Closed-form bounds for a C₂₄H₁₆ hydrocarbon with five hexagons in the Hubbard model

The molecule is C₂₄H₁₆, with the SMILES C=Cc1ccc(-c2cc3ccc4cccc5ccc(c2)c3c45)cc1. Its 24 carbons, numbered in that order, have one π orbital each, and the 28 bonds are 1–2–…–20, 21–22, 23–24, 3–24, 6–23, 7–20, 9–21, 12–22, 16–22 and 19–21. The Hamiltonian is H = −t Σ hᵢⱼ + U Σ nᵢ↑nᵢ↓, where hᵢⱼ = Σσ (c†ᵢσ cⱼσ + h.c.) hops along a bond. Here t = 1 and U = 6, so energies are in units of t.

We bracket E₀, the lowest energy of this finite lattice model with 24 π electrons, from the bond graph and its spectrum. Working figures are rounded, while bounds come from interval arithmetic.

Bounds are rounded outwards (lower ones down, upper ones up), and working figures to the nearest. Gaps and percentages come from the printed bounds, and a percentage after “at least” is rounded down.

The graph is bipartite, with the 12 atoms 1, 3, 5, 7, 9, 11, 13, 15, 17, 19, 22 and 23 on one sublattice and 12 on the other, so by Lieb's theorem the ground state has spin 0. Its adjacency matrix A has no zero eigenvalues, and the eigenvalues are ±x, where y = x² solves y¹² − 28y¹¹ + 337y¹⁰ − … + 144 = 0. So x = 2.5523, 2.2606, 2, 1.8019, 1.6497, 1.2470, 1.2214, 1 (twice), 0.9209, 0.5604 and 0.4450. Dropping the repulsion gives E₀ ≥ −2Σx ≥ −33.319.

At half filling the repulsion equals 3Σ(nᵢ − 1)². Give each atom all of its repulsion and half of each hop. Its d neighbours act as one orbital with hopping √d/2, so that star's lowest energy is 1.5 − √(2.25 + d). With one of degree 1, 14 of degree 2 and nine of degree 3, E₀ ≥ −0.3028 − 14×0.5616 − 9×0.7913 = −15.2869.

Langer and Mattis's bound splits H − 36 by spin, into two copies of Tσ + 1.5Σsᵢ(nᵢσ − ½), where Tσ is one spin's hopping and sᵢ = 2nᵢ,−σ − 1 = ±1 is conserved. With s the diagonal matrix of those signs, each is at least −½tr√(A² + 2.25 − 1.5(As + sA)). Changing sign on one sublattice reverses only the last term, so by concavity it can be dropped:
E₀ ≥ 36 − tr√(A² + 2.25) ≈ 36 − 2(2.9604 + 2.7130 + 2.5000 + 2.3445 + 2.2297 + 1.9506 + 1.9344 + 2×1.8028 + 1.7601 + 1.6013 + 1.5646) = −14.3284, and the certified bound is E₀ ≥ −14.329.

For upper bounds, let the two spins fill the negative levels of −A with opposite staggered potentials ±Δ. At Δ = 2.6, with ω = √(x² + Δ²), each eigenvalue ±x contributes −x²/ω to the hopping energy and Δ/ω to the total staggered moment.

x | eigenvalues | ω | x²/ω | Δ/ω
2.5523 | 2 | 3.6434 | 1.7880 | 0.7136
2.2606 | 2 | 3.4453 | 1.4833 | 0.7547
2.0000 | 2 | 3.2802 | 1.2194 | 0.7926
1.8019 | 2 | 3.1634 | 1.0264 | 0.8219
1.6497 | 2 | 3.0792 | 0.8838 | 0.8444
1.2470 | 2 | 2.8836 | 0.5393 | 0.9017
1.2214 | 2 | 2.8726 | 0.5193 | 0.9051
1.0000 | 4 | 2.7857 | 0.3590 | 0.9333
0.9209 | 2 | 2.7583 | 0.3075 | 0.9426
0.5604 | 2 | 2.6597 | 0.1181 | 0.9776
0.4450 | 2 | 2.6378 | 0.0751 | 0.9857

The hopping energy is −17.3564, and the moment per atom is m = 0.87554. Each atom's double occupancy is (1 − mᵢ²)/4, and uneven moments only lower the total, so this spin-density wave's repulsion is at most 36(1 − m²) ≈ 8.4035, and E₀ ≤ −8.952. A self-consistent unrestricted determinant reaches −8.977, with |n↑ − n↓| = 0.94 (1), 0.89 (2, 4, 5, 8, 10, 11, 13, 14, 15, 17, 18, 20, 23, 24), 0.85 (21, 22) and 0.84 (3, 6, 7, 9, 12, 16, 19) on the atoms in brackets.

A product of singlets puts the six-electron ground state on the hexagons {3, 4, 5, 6, 23, 24}, {7, 8, 9, 19, 20, 21} and {12, 13, 14, 15, 16, 22} (at most −2.6485 each) and the two-electron one on 1–2, 10–11 and 17–18 (3 − √13 = −0.6056 each). The other seven bonds average to zero, so E₀ ≤ −9.762.

With the product of singlets, −14.329 ≤ E₀ ≤ −9.762, a gap of 47% of that state's binding energy from separate atoms. A matrix-product state of bond dimension 200 reaches −11.383, so at least 35% of that gap is on the upper side. The ground state is also a trial state at any other U′, with energy E₀ + (U′ − 6)D, where D = Σ⟨nᵢ↑nᵢ↓⟩. Langer and Mattis's bound is −22.170 at U′ = 2.5 and −7.701 at U′ = 13.5, so (−7.701 + 11.383)/7.5 ≤ D ≤ (−11.383 + 22.170)/3.5. The mean double occupancy D/24 therefore lies between 0.020 and 0.129.